Positive operators on three qubits: is AB + BA ≥ 0?

X, Y, Z are Pauli matrices, and a string is a product of them. Show that A and B are nonnegative, and decide whether AB + BA ≥ 0, as it would be for numbers.
  (a) A = 6 + 3X₁Z₃ − 2Y₁Y₃; B = 4 − X₂ + 2X₃ − Z₃
  (b) A = 3 − X₁Z₃ + Y₁Y₃; B = 8 − 3X₂ − 3X₃ − 3Z₃
  (c) A = 3 + X₁Z₃ − Y₁Y₃; B = 4 − X₂ − 2X₃ + 2Z₃
  (d) A = 3 − X₁Z₃ + 2Y₁Y₃; B = 5 − 2X₂ − X₃ + Z₃

Bounds are rounded outwards (lower ones down, upper ones up).

(a) A sum Σ aP of mutually anticommuting strings squares to Σ a², so it is at least −√(Σ a²). Splitting the terms into such groups,
  3X₁Z₃ − 2Y₁Y₃ ≥ −5 (term by term)
and A ≥ 1. Likewise
  2X₃ − Z₃ ≥ −√(4 + 1) = −√5
  −X₂ ≥ −1
and B ≥ 3 − √5 ≥ 0.76. If A and B commuted, that would settle it. But AB − BA = 12iX₁Y₃ + 8iY₁Z₃ + 4iY₁X₃.

Anticommuting pairs drop out of the symmetric product: AB + BA = 48 − 6X₁X₂Z₃ − 6X₁ + 24X₁Z₃ + 4Y₁X₂Y₃ − 16Y₁Y₃ − 12X₂ + 24X₃ − 12Z₃. The question is whether M = AB + BA = 48 + 2H is nonnegative, where H = −3X₁X₂Z₃ − 3X₁ + 12X₁Z₃ + 2Y₁X₂Y₃ − 8Y₁Y₃ − 6X₂ + 12X₃ − 6Z₃.

Take these blocks side by side (unnormalized, with Z = 1 on ↑):
  5|↑↑⟩ − 4|↑↓⟩ − 2|↓↑⟩ − 2|↓↓⟩ on sites 1 and 3, with ⟨X₁⟩ = −4/49, ⟨X₃⟩ = −32/49, ⟨Z₃⟩ = 9/49, ⟨X₁Z₃⟩ = −36/49, ⟨Y₁Y₃⟩ = 36/49
  |↑⟩ + |↓⟩ on site 2, with ⟨X₂⟩ = 1
A term's mean is the product of its parts' means in the blocks. This gives ⟨H⟩ = −3·(−36/49) − 3·(−4/49) + 12·(−36/49) + 2·(36/49) − 8·(36/49) − 6 + 12·(−32/49) − 6·(9/49) = −180/7 ≤ −25.7142. Then ⟨M⟩ = 48 + 2·(−180/7) = −24/7 ≤ −3.4285, so the inequality is false. M's least eigenvalue (uncertified) is about −3.515.

(b) Grouping the terms,
  −X₁Z₃ + Y₁Y₃ ≥ −2 (term by term)
and A ≥ 1. Likewise
  −3X₃ − 3Z₃ ≥ −√(9 + 9) = −3√2
  −3X₂ ≥ −3
and B ≥ 5 − 3√2 ≥ 0.75. But AB − BA = 6iX₁Y₃ + 6iY₁Z₃ − 6iY₁X₃.

Now AB + BA = 48 + 6X₁X₂Z₃ + 6X₁ − 16X₁Z₃ − 6Y₁X₂Y₃ + 16Y₁Y₃ − 18X₂ − 18X₃ − 18Z₃. The question is whether M = AB + BA = 48 + 2H is nonnegative, where H = 3X₁X₂Z₃ + 3X₁ − 8X₁Z₃ − 3Y₁X₂Y₃ + 8Y₁Y₃ − 9X₂ − 9X₃ − 9Z₃.

Take these blocks side by side:
  2|↑↑⟩ − |↑↓⟩ + 4|↓↑⟩ + 2|↓↓⟩ on sites 1 and 3, with ⟨X₁⟩ = ⟨X₃⟩ = 12/25, ⟨Z₃⟩ = 3/5, ⟨X₁Z₃⟩ = 4/5, ⟨Y₁Y₃⟩ = −16/25
  |↑⟩ + |↓⟩ on site 2, with ⟨X₂⟩ = 1
This gives ⟨H⟩ = 3·(4/5) + 3·(12/25) − 8·(4/5) − 3·(−16/25) + 8·(−16/25) − 9 − 9·(12/25) − 9·(3/5) = −24.48. Then ⟨M⟩ = 48 + 2·(−24.48) = −0.96, so the inequality is false. M's least eigenvalue is about −1.187.

(c) Grouping the terms,
  X₁Z₃ − Y₁Y₃ ≥ −2 (term by term)
and A ≥ 1. Likewise
  −2X₃ + 2Z₃ ≥ −√(4 + 4) = −2√2
  −X₂ ≥ −1
and B ≥ 3 − 2√2 ≥ 0.17. But AB − BA = −4iX₁Y₃ − 4iY₁Z₃ − 4iY₁X₃.

Now AB + BA = 24 − 2X₁X₂Z₃ + 4X₁ + 8X₁Z₃ + 2Y₁X₂Y₃ − 8Y₁Y₃ − 6X₂ − 12X₃ + 12Z₃. The question is whether M = AB + BA = 24 + 2H is nonnegative, where H = −X₁X₂Z₃ + 2X₁ + 4X₁Z₃ + Y₁X₂Y₃ − 4Y₁Y₃ − 3X₂ − 6X₃ + 6Z₃.

Take these blocks side by side:
  |↑↑⟩ − |↑↓⟩ − 2|↓↑⟩ − 4|↓↓⟩ on sites 1 and 3, with ⟨X₁⟩ = 2/11, ⟨X₃⟩ = 7/11, ⟨Z₃⟩ = ⟨X₁Z₃⟩ = −6/11, ⟨Y₁Y₃⟩ = 6/11
  |↑⟩ + |↓⟩ on site 2, with ⟨X₂⟩ = 1
This gives ⟨H⟩ = 6/11 + 2·(2/11) + 4·(−6/11) + 6/11 − 4·(6/11) − 3 − 6·(7/11) + 6·(−6/11) = −13. Then ⟨M⟩ = 24 + 2·(−13) = −2, so the inequality is false. M's least eigenvalue is about −2.000.

(d) Grouping the terms,
  −X₁Z₃ + 2Y₁Y₃ ≥ −3 (term by term)
and A ≥ 0. Likewise
  −X₃ + Z₃ ≥ −√(1 + 1) = −√2
  −2X₂ ≥ −2
and B ≥ 3 − √2 ≥ 1.58. But AB − BA = 2iX₁Y₃ + 4iY₁Z₃ + 4iY₁X₃.

Now AB + BA = 30 + 4X₁X₂Z₃ − 2X₁ − 10X₁Z₃ − 8Y₁X₂Y₃ + 20Y₁Y₃ − 12X₂ − 6X₃ + 6Z₃. The question is whether M = AB + BA = 30 + 2H is nonnegative, where H = 2X₁X₂Z₃ − X₁ − 5X₁Z₃ − 4Y₁X₂Y₃ + 10Y₁Y₃ − 6X₂ − 3X₃ + 3Z₃.

Take these blocks side by side:
  2|↑↑⟩ − 3|↑↓⟩ + 3|↓↑⟩ + 4|↓↓⟩ on sites 1 and 3, with ⟨X₁⟩ = ⟨Z₃⟩ = −6/19, ⟨X₃⟩ = 6/19, ⟨X₁Z₃⟩ = 18/19, ⟨Y₁Y₃⟩ = −17/19
  |↑⟩ + |↓⟩ on site 2, with ⟨X₂⟩ = 1
This gives ⟨H⟩ = 2·(18/19) + 6/19 − 5·(18/19) − 4·(−17/19) + 10·(−17/19) − 6 − 3·(6/19) + 3·(−6/19) = −300/19 ≤ −15.7894. Then ⟨M⟩ = 30 + 2·(−300/19) = −30/19 ≤ −1.5789, so the inequality is false. M's least eigenvalue is about −1.594.